Choosing moments to bound the energy of an acyclic C₁₂H₁₄ non-Kekulé diradical in the Hubbard model

The molecule is C₁₂H₁₄, with the SMILES [CH2]C(=C)C(=C)C(=C)C(=C)C([CH2])=C. Its 12 carbons, numbered in that order, have one π orbital each, and the 11 bonds are 1–2–3, 4–5, 6–7, 8–9, 10–11, 2–4, 4–6, 6–8, 8–10 and 10–12. The Hamiltonian is H = −t Σ hᵢⱼ + U Σ nᵢ↑nᵢ↓, where hᵢⱼ = Σσ (c†ᵢσ cⱼσ + h.c.) hops along a bond. Here t = 1 and U = 4, so energies are in units of t.

E₀ is the lowest energy of this finite lattice model with 12 π electrons. Which of 11 families of constraints raise a lower bound on it most cheaply?

Bounds are rounded outwards (lower ones down, upper ones up), and in the table of candidates, shares between 1.5% and 2% are rounded down. Unless stated otherwise, gaps and percentages come from the printed numbers.

The Hückel levels are ±2.264, ±1.848, ±1.279, ±0.765, ±0.488 and 0 (twice), so 12 free electrons leave an open shell, with two in the two orbitals at 0, at a total of −13.29. With the interaction, the best determinant found, with Sᶻ = 1, gives E₀ ≤ −5.044, and a Lanczos vector of spin 1 over 853,776 determinants gives E₀ ≤ −6.093. Their difference, 1.049, serves as the correlation energy.

A ground state makes the matrix ⟨A†B⟩ positive semidefinite for A, B in any list of operators, and has ⟨A†(Σnᵢ − 12)⟩ = 0, so the least ⟨H⟩ under these conditions is a lower bound. The first list has 1, cᵢσ, nᵢ, nᵢ↑nᵢ↓, cᵢ↑cᵢ↓, the spins Sᵢ and their adjoints. Averaging over spin rotations, particle–hole conjugation and the eight permutations of the atoms that preserve H leaves 123 unknown moments, and the bound is −13.290, which up to rounding is no better than dropping the interaction. No state has the optimal moments found. They make atom 2 empty, single and double with probabilities p₀ = 0.000, p₁ = 1.000 and p₂ = 0.000, for which Cauchy–Schwarz limits √(⟨h₁₂⟩² + ⟨h₂₃⟩² + ⟨h₂₄⟩²) to √(8p₁)(√p₀ + √p₂) = 0.00, yet they have √(1.319² + 1.319² + 0.709²) = 2.00.

At atom 2 the equations of motion are
  [c₂↑, H] = −c₁↑ − c₃↑ − c₄↑ + 4n₂↓c₂↑,
  [n₂↓c₂↑, H] = 4n₂↓c₂↑ − (n₂↓c₁↑ − S⁻₂c₁↓ + c†₁↓c₂↑c₂↓) − (n₂↓c₃↑ − S⁻₂c₃↓ + c†₃↓c₂↑c₂↓) − (n₂↓c₄↑ − S⁻₂c₄↓ + c†₄↓c₂↑c₂↓).
They suggest some of these 11 candidates, each taken together with adjoints, spin-rotated images and i ↔ j:
- Hubbard operators: nᵢ↓cᵢ↑ on the 12 atoms
- spin-flip hops: c†ᵢ↑cⱼ↓ on the 11 bonds
- singlet pairs: cᵢ↑cⱼ↓ − cᵢ↓cⱼ↑ on the 11 bonds
- spin-dressed electrons: Sᶻᵢcⱼ↑ + S⁻ᵢcⱼ↓ on the 11 bonds
- charge-dressed electrons: nᵢcⱼ↑ on the 11 bonds
- electron triples: cᵢ↑cᵢ↓cⱼ↑ on the 11 bonds
- distant hops: c†ᵢσ cₖσ′ on the 15 pairs i, k two bonds apart
- distant pairs: cᵢσ cₖσ′ on the 15 pairs i, k two bonds apart
- two-site density matrices: ρ ⪰ 0 on the 11 bonds
- four-site density matrices: ρ ⪰ 0 on the 21 connected sets of four
- stationarity conditions: ⟨[H, A†B]⟩ = 0, true of any eigenstate, for A and B of the form cᵢ↑ or nᵢ↓cᵢ↑

Each round tries every candidate left. The table gives the share of the remaining gap that it closes, and in brackets the moments that it adds. Of those that close at least 2% and a third of the round's largest share, the best per added moment is kept. A row ends when its family is kept, and too large means over 3500 moments. We stop after six rounds. Figures for sets whose bounds aren't printed use unrounded values.

candidate | round 1 | round 2 | round 3 | round 4 | round 5 | round 6
Hubbard operators | 85% (34) | 75% (29)
spin-flip hops | 4% (42) | 26% (42) | 8% (42) | 26% (42)
singlet pairs | 54% (21) | 33% (21) | 0% (21) | 0% (21) | 1.7% (14) | 1.6% (8)
spin-dressed electrons | 0% (74) | 50% (69) | 60% (106)
charge-dressed electrons | 67% (74) | 47% (69) | 20% (106) | 6% (156) | 10% (149) | 12% (137)
electron triples | 0% (49) | 10% (44) | 0% (44) | 0% (44) | 1.9% (37) | 1% (37)
distant hops | 0% (246) | 12% (246) | 6% (234) | 41% (215) | 23% (202)
distant pairs | 0% (142) | 8% (142) | 3% (130) | 35% (130) | 14% (117) | 1.6% (86)
two-site density matrices | 42% (5)
four-site density matrices | 97% (3219) | 95% (3214) | 82% (3196) | 74% (3129) | 65% (3103) | too large
stationarity conditions | 0% (42) | 0% (42) | 3% (31) | 1.8% (31) | 8% (24) | 4% (24)

round | added | moments | largest block | seconds for the kept set | E₀ ≥ | gap/correlation energy
1 | two-site density matrices | 128 | 7 | 0.2 | −10.290 | 400%
2 | Hubbard operators | 157 | 12 | 0.2 | −7.144 | 100%
3 | spin-dressed electrons | 263 | 22 | 0.3 | −6.509 | 40%
4 | spin-flip hops | 305 | 22 | 0.3 | −6.401 | 29%
5 | distant hops | 507 | 22 | 0.6 | −6.329 | 22%
6 | stationarity conditions | 531 | 22 | 0.5 | −6.319 | 22%

The spin-dressed electrons work together with the two-site density matrices: they raise the bound by under 0.001 in round 1, but by 2.095 in round 2. Once the Hubbard operators are in, the gain from four-site density matrices falls from 4.005 to 0.866. Leaving one family out of the final set multiplies its gap by 1.05 (two-site density matrices), 7.0 (Hubbard operators), 3.7 (spin-dressed electrons), 1.06 (spin-flip hops), 1.26 (distant hops) and 1.04 (stationarity conditions).

Here are some uncertified moments of the optima found, beside the symmetry-averaged trial state's. Some spin correlations are left out.

moment | round 1 | round 2 | round 6 | trial state
⟨n₁↑n₁↓⟩ | 0.046 | 0.047 | 0.055 | 0.057
⟨n₂↑n₂↓⟩ | 0.046 | 0.118 | 0.114 | 0.118
⟨n₄↑n₄↓⟩ | 0.050 | 0.107 | 0.111 | 0.115
⟨n₅↑n₅↓⟩ | 0.050 | 0.054 | 0.065 | 0.073
⟨n₆↑n₆↓⟩ | 0.045 | 0.109 | 0.112 | 0.116
⟨h₁₂⟩ | 1.150 | 1.059 | 0.982 | 0.997
⟨h₂₄⟩ | 1.109 | 0.756 | 0.676 | 0.611
⟨h₄₅⟩ | 1.203 | 1.146 | 1.179 | 1.245
⟨h₄₆⟩ | 1.091 | 0.799 | 0.710 | 0.638
⟨h₆₇⟩ | 1.146 | 1.130 | 1.161 | 1.235
⟨S₁·S₂⟩ | – | – | −0.349 | −0.350
⟨S₂·S₄⟩ | – | – | −0.170 | −0.116
⟨S₄·S₅⟩ | – | – | −0.471 | −0.492
⟨S₄·S₆⟩ | – | – | −0.174 | −0.127

The mean occupations per one-electron orbital, each rounded on its own, are:

level | round 1 | round 2 | round 6 | trial state
−2.264 | 1.925 | 1.915 | 1.850 | 1.843
−1.848 | 1.945 | 1.879 | 1.812 | 1.806
−1.279 | 1.989 | 1.788 | 1.748 | 1.736
−0.765 | 1.945 | 1.608 | 1.631 | 1.641
−0.488 | 1.916 | 1.439 | 1.501 | 1.564
0.000 | 1.000 | 1.000 | 1.000 | 1.000
0.488 | 0.084 | 0.561 | 0.499 | 0.436
0.765 | 0.055 | 0.392 | 0.369 | 0.359
1.279 | 0.011 | 0.212 | 0.252 | 0.264
1.848 | 0.055 | 0.121 | 0.188 | 0.194
2.264 | 0.075 | 0.085 | 0.150 | 0.157

With the multipliers checked in interval arithmetic, the families kept give −6.319 ≤ E₀ ≤ −6.093. For other values of U, here is the bracket with the first list and Hubbard operators, and the share of it that one more family closes. Families that would need 1800 moments or more in the original model are left out.

U | 1 | 2 | 8 | 16
E₀ ≤ | −10.801 | −8.816 | −3.508 | −1.830
E₀ ≥ | −11.099 | −9.439 | −4.637 | −2.609
spin-flip hops | 0% | 0% | 0% | 0%
singlet pairs | 0% | 0% | 0% | 0%
spin-dressed electrons | 68% | 64% | 60% | 62%
charge-dressed electrons | 17% | 18% | 20% | 17%
electron triples | 0% | 0% | 0% | 0%
distant hops | 0% | 0% | 0% | 0%
distant pairs | 0% | 0% | 0% | 0%
two-site density matrices | 0% | 0% | 0% | 0%
stationarity conditions | 0% | 0% | 0% | 0%